The anatomy of a DQG certificate for HCPH⁻, (12e, 10o)

The model geometry is planar Cs, with these bond lengths in Å: C–P 1.70; C–H1 1.13; P–H2 1.47. Angles: H1–C–P 101°, H2–P–C 102°. Dihedral: H1–C–P–H2 180°. H is the Coulomb Hamiltonian of 12 electrons in the 10 natural orbitals of a ¹A′ CASSCF/def2-SVP solution, with 6 inner orbitals (5 a′, 1 a″) kept full. This finite model is defined by its integrals in double precision, and its lower bounds say nothing about the continuum.

Orbitals (Cs labels; main atomic weights; outer means beyond the valence shells):
1 (a′): σ(P–H2); H2 1s 51%, P 3p 40%
2 (a′): on P; P 3s 72%, P 3p 18%
3 (a′): σ(C–P, C–H1); C 2s 51%, H1 1s 26%
4 (a′): σ(C–P, C–H1); C 2p 49%, H1 1s 23%
5 (a′): σ(C–P); C 2p 70%, P 3p 15%
6 (a″): π(C–P); P 3p 64%, C 2p 35%
7 (a″): π*(C–P); C 2p 64%, P 3p 35%
8 (a′): σ*(C–P); P 3p 36%, C 2p 33%, non-valence 13%
9 (a′): σ*(C–H1); H1 1s 38%, C 2p 34%, non-valence 16%
10 (a′): partly outer C s

The determinant Φ with occupations |2222220000⟩ lies at −379.5167 hartree. E is H's lowest singlet eigenvalue, in millihartree (mEh) from there, and −E will be called the correlation energy. Which spin and symmetry blocks of the D, Q and G conditions carry the lower bound, and which squares hold its slack?

Energy bounds are rounded outwards (lower ones down, upper ones up). The gaps and percentages that follow come from the printed numbers, except the channels' shares in Φ and Ψ, which are rounded to add up to 100%.

⟨H⟩ is linear in the one- and two-electron density matrices (the moments), so its minimum under conditions that every state obeys is a lower bound, here certified in interval arithmetic. The minimizing moments are called the optimum. With annihilators a, occupations n = a†a and their total N, ⟨B†B⟩ ≥ 0 for any linear combination B of monomials aa (D), a†a† (Q) or a†a (G). The moments are spin-invariant, and obey the sum rules ⟨X(N − 12)⟩ = ⟨XS_z⟩ = 0 for X = 1 or a†a. So the 12 electrons form 21 singlet and 45 triplet pairs, and the 8 holes 10 and 18. The singlet operators are P(p,q) = (a_p↑a_q↓ + a_q↑a_p↓)/√2, P(p,p) = a_p↑a_p↓ and C(p,q) = (a†_p↑a_q↑ + a†_p↓a_q↓)/√2, and the triplets are represented by R(p,q) = a_p↑a_q↑ and M(p,q) = a†_p↑a_q↓. Each condition thus splits into a singlet and a triplet channel, which are matrices with a row for each operator.

Full CI (7,140 ¹A′ functions) gives a state Ψ with the leading weights |2222220000⟩ 0.926, |2222202000⟩ 0.021, |2222111100⟩ 0.0077, |2221211100⟩ 0.0030, |2220220020⟩ 0.0028, |2222020200⟩ 0.0022 and occupations 2.000, 1.997, 1.979, 1.971, 1.967, 1.934, 0.076, 0.032, 0.026, 0.019. Ψ proves E ≤ −103.83 and is numerically exact, so a lower bound's gap to that is its own slack. DQG gives E ≥ −119.99 in 3.8 s, a gap of 16.16 mEh, or 16% of the correlation energy.

The multipliers found write H − L = Σ w B†B, with L the bound and w ≥ 0 in mEh, up to the sum rules and the spin average. So in Φ the squares add up to −L = 119.99 mEh. These are the largest, with the leading terms of each normalized B (all such details are uncertified).
block | terms of B that annihilate Φ | its other terms | w | ⟨B†B⟩ in Φ | product
G singlet A′ | 0.41 C(5,8) − 0.32 C(3,10) + 0.31 C(6,7) + … | 0.15 C(7,6) − 0.14 C(3,3) + 0.14 C(2,2) + 0.12 C(1,1) + 0.10 C(8,5) + … | 1251 | 0.055 | 68.8
Q singlet A′ | 0.54 P†(3,3) + 0.44 P†(3,5) + 0.39 P†(5,5) + … | 0.09 P†(7,7) + 0.06 P†(9,9) + 0.05 P†(10,10) + 0.04 P†(8,8) + 0.03 P†(8,9) + … | 415 | 0.017 | 7.06
G triplet A′ | 0.36 M(1,10) − 0.31 M(5,8) + 0.30 M(4,9) + … | 0.06 M(7,6) − 0.04 M(9,4) + 0.04 M(8,5) + 0.03 M(9,3) − 0.03 M(8,4) + … | 539 | 0.011 | 5.93
G singlet A′ | 0.45 C(4,9) + 0.41 C(3,4) − 0.37 C(9,9) + … | −0.19 C(3,3) + 0.12 C(1,1) − 0.09 C(4,4) + 0.07 C(6,6) + 0.05 C(9,4) + … | 831 | 0.0057 | 4.74
That is 72% of the sum.

In Ψ they add up to the gap, and the bound would be exact if every B annihilated Ψ. These are the largest there.
block | terms of B that annihilate Φ | its other terms | w | ⟨B†B⟩ in Ψ | product
G singlet A′ | 0.41 C(5,8) − 0.32 C(3,10) + 0.31 C(6,7) + … | 0.15 C(7,6) − 0.14 C(3,3) + 0.14 C(2,2) + 0.12 C(1,1) + 0.10 C(8,5) + … | 1251 | 0.00082 | 1.03
G singlet A′ | 0.45 C(4,9) + 0.41 C(3,4) − 0.37 C(9,9) + … | −0.19 C(3,3) + 0.12 C(1,1) − 0.09 C(4,4) + 0.07 C(6,6) + 0.05 C(9,4) + … | 831 | 0.0011 | 0.914
G singlet A″ | 0.65 C(3,7) − 0.30 C(6,8) + 0.29 C(4,7) + … | 0.06 C(7,3) + 0.04 C(7,5) − 0.02 C(10,6) + 0.02 C(9,6) − 0.01 C(7,2) + … | 286 | 0.0031 | 0.887
G singlet A′ | 0.55 C(3,9) + 0.43 C(5,10) + 0.37 C(4,10) + … | −0.12 C(3,3) + 0.08 C(1,1) + 0.06 C(5,5) + 0.03 C(9,3) + 0.03 C(10,4) + … | 500 | 0.0015 | 0.750
That is 22% of the sum.

Each channel's share of those two sums, over all its squares before rounding, and the bound without it:
channel | rows | in Φ | in Ψ | E ≥ without it | factor on the gap
D singlet | 55 | 5% | 5% | −123.26 | ×1.20
D triplet | 45 | < 1% | 3% | −121.41 | ×1.09
Q singlet | 55 | 14% | 13% | −132.5 | ×1.77
Q triplet | 45 | < 1% | 6% | −121.41 | ×1.09
G singlet | 100 | 70% | 54% | −689 | ×36.2
G triplet | 100 | 11% | 19% | −127.9 | ×1.49

Without the G singlet, the optimum violates G, for example on orbitals 5 [σ(C–P)], 6 [π(C–P)], 7 [π*(C–P)] and 8 [σ*(C–P)]. Take B₁ = a†₇↑a₆↑, B₂ = a†₆↓a₇↓ and B₃ = a†₅↑a₈↑.
rounded mean of | Ψ | optimum
B₁†B₁ = n₆↑(1−n₇↑) = n₆↑ − n₆↑n₇↑ | 0.961 | 0.869
B₂†B₂ = (1−n₆↓)n₇↓ = n₇↓ − n₆↓n₇↓ | 0.032 | 0.123
B₃†B₃ = (1−n₅↑)n₈↑ = n₈↑ − n₅↑n₈↑ | 0.010 | 0.113
B₁†B₂ = a†₆↑a₇↑a†₆↓a₇↓ = a†₆↑a†₆↓a₇↓a₇↑ | −0.146 | −0.298
B₁†B₃ = a†₆↑a₇↑a†₅↑a₈↑ = −a†₅↑a†₆↑a₈↑a₇↑ | −0.039 | −0.255
B₂†B₃ = a†₇↓a₆↓a†₅↑a₈↑ = −a†₅↑a†₇↓a₈↑a₆↓ | 0.010 | 0.004
For B = B₁ + 2B₂ + 2B₃, the last column gives ⟨B†B⟩ = 0.869 + 4×0.123 + 4×0.113 − 4×0.298 − 4×0.255 + 8×0.004 = −0.367, against 0.469 in Ψ.

Without the Q singlet, the optimum violates Q, for example on orbitals 6 [π(C–P)] and 7 [π*(C–P)]. Take B₁ = a†₇↑a†₇↓ and B₂ = a†₆↑a†₆↓.
rounded mean of | Ψ | optimum
B₁†B₁ = (1−n₇↑)(1−n₇↓) = 1 − n₇↑ − n₇↓ + n₇↑n₇↓ | 0.952 | 0.927
B₂†B₂ = (1−n₆↑)(1−n₆↓) = 1 − n₆↑ − n₆↓ + n₆↑n₆↓ | 0.024 | 0.021
B₁†B₂ = a₇↓a₇↑a†₆↑a†₆↓ = a†₆↑a†₆↓a₇↓a₇↑ | −0.146 | −0.178
In the last column the cross term's size exceeds the Cauchy–Schwarz limit √(0.927×0.021) = 0.140. For B = B₁ + 4B₂, ⟨B†B⟩ = 0.927 + 16×0.021 − 8×0.178 = −0.161, against 0.168 in Ψ.

Without the G triplet, the optimum violates G, for example on orbitals 6 [π(C–P)] and 7 [π*(C–P)]. Take B₁ = a†₇↑a₇↓ and B₂ = a†₆↑a₆↓.
rounded mean of | Ψ | optimum
B₁†B₁ = (1−n₇↑)n₇↓ = n₇↓ − n₇↑n₇↓ | 0.0096 | 0.0063
B₂†B₂ = (1−n₆↑)n₆↓ = n₆↓ − n₆↑n₆↓ | 0.0096 | 0.0056
B₁†B₂ = a†₇↓a₇↑a†₆↑a₆↓ = a†₆↑a†₇↓a₇↑a₆↓ | −0.0078 | −0.0091
In the last column the cross term's size exceeds the Cauchy–Schwarz limit √(0.0063×0.0056) = 0.0059. For B = B₁ + B₂, ⟨B†B⟩ = 0.0063 + 0.0056 − 2×0.0091 = −0.0063, against 0.0036 in Ψ.

Without the D singlet, the optimum violates D, for example on orbitals 6 [π(C–P)], 7 [π*(C–P)] and 10 [partly outer C s]. Take B₁ = a₆↓a₆↑, B₂ = a₇↓a₇↑ and B₃ = a₁₀↓a₁₀↑.
rounded mean of | Ψ | optimum
B₁†B₁ = n₆↑n₆↓ | 0.957 | 0.953
B₂†B₂ = n₇↑n₇↓ | 0.028 | 0.033
B₃†B₃ = n₁₀↑n₁₀↓ | 0.003 | 0.004
B₁†B₂ = a†₆↑a†₆↓a₇↓a₇↑ | −0.146 | −0.159
B₁†B₃ = a†₆↑a†₆↓a₁₀↓a₁₀↑ | −0.009 | −0.038
B₂†B₃ = a†₇↑a†₇↓a₁₀↓a₁₀↑ | 0.005 | −0.004
For B = B₁ + 4B₂ + 5B₃, the last column gives ⟨B†B⟩ = 0.953 + 16×0.033 + 25×0.004 − 8×0.159 − 10×0.038 − 40×0.004 = −0.231, against 0.422 in Ψ.

Without the D triplet, the optimum violates D, for example on orbitals 5 [σ(C–P)], 8 [σ*(C–P)], 9 [σ*(C–H1)] and 10 [partly outer C s]. Take B₁ = a₉↑a₅↑, B₂ = a₈↑a₅↑ and B₃ = a₁₀↑a₅↑.
rounded mean of | Ψ | optimum
B₁†B₁ = n₅↑n₉↑ | 0.0103 | 0.0107
B₂†B₂ = n₅↑n₈↑ | 0.0064 | 0.0061
B₃†B₃ = n₅↑n₁₀↑ | 0.0060 | 0.0050
B₁†B₂ = n₅↑a†₉↑a₈↑ | 0.0029 | 0.0038
B₁†B₃ = n₅↑a†₉↑a₁₀↑ | −0.0019 | −0.0025
B₂†B₃ = n₅↑a†₈↑a₁₀↑ | 0.0036 | 0.0056
For B = B₁ − 2B₂ + 2B₃, the last column gives ⟨B†B⟩ = 0.0107 + 4×0.0061 + 4×0.0050 − 4×0.0038 − 4×0.0025 − 8×0.0056 = −0.0149, against 0.0119 in Ψ.

Dropping a single symmetry block of G gives these lower bounds, and factors on the gap.
symmetry | rows | singlet | triplet
A′ | 68 | −688 (×36.1) | −127.8 (×1.48)
A″ | 32 | −124.7 (×1.29) | −120.12 (×1.01)